The two lowest D levels of three bosons on a centre of charge 18, by Lehmann's method

Three identical spinless bosons of unit mass and charge −1 move around a fixed charge Z = 18. In the continuum and in atomic units, H = Σᵢ(pᵢ²/2 − 18/rᵢ) + Σᵢ<ⱼ 1/rᵢⱼ. The sector D has L = 2 and even parity, with multiplets at E₁ ≤ E₂ ≤ …. Enclose E₁ and E₂.

Bounds and ranges are rounded outwards (lower ends down, upper ends up), with c and η rounded up. Gaps and the last table's ranges come from the printed numbers.

For a large nuclear charge Z, first-order perturbation theory gives:
order as Z → ∞ | configuration | energy | at Z = 18
1 | 1s²3d | −(19/18)Z² + 0.8475Z | −326.75
2 | 1s²4d | −(33/32)Z² + 0.7502Z | −320.62
3 | 1s²5d | −(51/50)Z² + 0.7051Z | −317.79

Lehmann's method needs a proved count of the D levels below some ρ. Bazley's inequality 1/r₁₂ ≥ P(P r₁₂ P)⁻¹P gives solvable Hamiltonians below H, where P projects on pairs from a set of hydrogenic and compact Slater-type orbitals. All omitted orbitals of each l are lowered to the first of them (marked ≥) and feel no repulsion, so the lowest state that uses one is infinitely degenerate, and caps every bound.
orbitals | states | cap (core + omitted orbitals) | E₁ ≥ | E₂ ≥ | E₃ ≥
no repulsion | – | – | −342 | −334.125 | −330.48
1s, 3d–5d | 35 | S + ≥6d at −320.272 | −330.214 | −323.962 | −321.075
1s, 3d–5d + 2 compact | 55 | S + ≥6d at −318.224 | −328.168 | −321.914 | −319.028
1s, 3d–6d + 5 compact | 234 | S + ≥7d at −316.604 | −327.709 | −321.453 | −318.548
1s, 3d–6d + 25 compact | 4597 | S + ≥7d at −316.359 | −327.335 | −321.123 | −318.257
1s, 3d–9d + 25 compact | 6777 | S + ≥10d at −314.672 | −327.325 | −321.102 | −318.222

From above, 450 Gaussians exp(−Σ aᵢⱼ rᵢ·rⱼ) times (uₓ + iu_y)(vₓ + iv_y), with u and v linear in the rᵢ, projected on D, give E₁ ≤ −327.127394 and E₂ ≤ −320.90601. E₁ and E₂ are at least 6.0 apart; E₂ and E₃ are at least 2.6 apart. So exactly two levels lie below ρ = −318.222.

If (H − x)(H − ρ)/(H + c) is negative on a j-dimensional trial space, with H + c > 0, at least j levels lie between x and ρ. For normalized Ritz vectors ψᵢ with values Uᵢ, the inverse is needed only on Rᵢ = (H − Uᵢ)ψᵢ, and only from above (Goerisch). Split H into kinetic and potential energy, T + V. In this sector H ≥ −327.325, so a dilation gives 0.86T + V ≥ −327.325/0.86. Hence H + c ≥ 0.14(T + 40) for c = 386.3 ≥ 0.14 × 40 + 327.325/0.86. Heat kernels then give a matrix η ≥ ⟨Rᵢ,(T + 40)⁻¹Rⱼ⟩. As (ρ + c)/0.14 ≤ 487, level i loses about 487ηᵢᵢ/(ρ − Uᵢ) while that is well below the spacings. Otherwise a higher vector's loss can drag down the levels beneath it. The proved bounds solve the whole 2×2 problem, in ball arithmetic.
10 Gaussians (1.6 s):
  U₁ = −325.962, ‖R₁‖² = 26100, η₁₁ = 0.704, proved E₁ ≥ −367.8
  U₂ = −320.087, ‖R₂‖² = 26100, η₂₂ = 0.652, proved E₂ ≥ −351.4
30 Gaussians (4.3 s):
  U₁ = −327.064, ‖R₁‖² = 9000, η₁₁ = 0.0599, proved E₁ ≥ −331.61
  U₂ = −320.831, ‖R₂‖² = 8520, η₂₂ = 0.0571, proved E₂ ≥ −328.47
80 Gaussians (12 s):
  U₁ = −327.125, ‖R₁‖² = 2710, loss ≈ 487 × 0.00242/8.90 = 0.13, proved E₁ ≥ −327.259
  U₂ = −320.903, ‖R₂‖² = 2600, loss ≈ 487 × 0.00278/2.68 = 0.51, proved E₂ ≥ −321.401
200 Gaussians (48 s):
  U₁ = −327.12735, ‖R₁‖² = 553, loss ≈ 487 × 6.60×10⁻⁵/8.91 = 0.0036, proved E₁ ≥ −327.13096
  U₂ = −320.9059, ‖R₂‖² = 536, loss ≈ 487 × 8.71×10⁻⁵/2.68 = 0.016, proved E₂ ≥ −320.9218
450 Gaussians (170 s):
  U₁ = −327.127394, ‖R₁‖² = 123, loss ≈ 487 × 1.66×10⁻⁵/8.91 = 9.1×10⁻⁴, proved E₁ ≥ −327.128297
  U₂ = −320.90601, ‖R₂‖² = 158, loss ≈ 487 × 2.58×10⁻⁵/2.68 = 0.0047, proved E₂ ≥ −320.91069

Lower bounds with 450 Gaussians, and gaps relative to binding energies of about 14.2 and 8.00:
method | E₁ | E₂
comparison Hamiltonian | −327.325 (1.4%) | −321.102 (2.4%)
Lehmann without the weight 1/(H + c) | −380.0 (372%) | −340.8 (249%)
one vector, ρ = the next comparison level | −327.12867 (0.0090%) | −320.91070 (0.059%)
one vector, ρ = the bound just proved for the level above | −327.12864 (0.0088%) | −320.91070 (0.059%)
both vectors together | −327.128297 (0.0064%) | −320.91069 (0.059%)
For E₁, moving ρ from −321.102 to −318.222 by including the higher vector narrows the gap by a factor of 1.4.

The D continuum starts at the lowest S level of two bosons, which a separate calculation puts in [−312.90723, −312.90718]. The best enclosures follow, with each binding energy also written as 128/ν². The last two columns are the trial states', and uncertified.
i | Eᵢ | Eᵢ − E₁ | binding | ν | ⟨Σrᵢ⟩ | repulsion
1 | [−327.128297, −327.127394] | 0 | [14.22016, 14.22112] | [3.00011, 3.00022] | 0.827 | 14.49
2 | [−320.91069, −320.90601] | [6.2167, 6.2223] | [7.9987, 8.0036] | [3.9991, 4.0004] | 1.48 | 12.94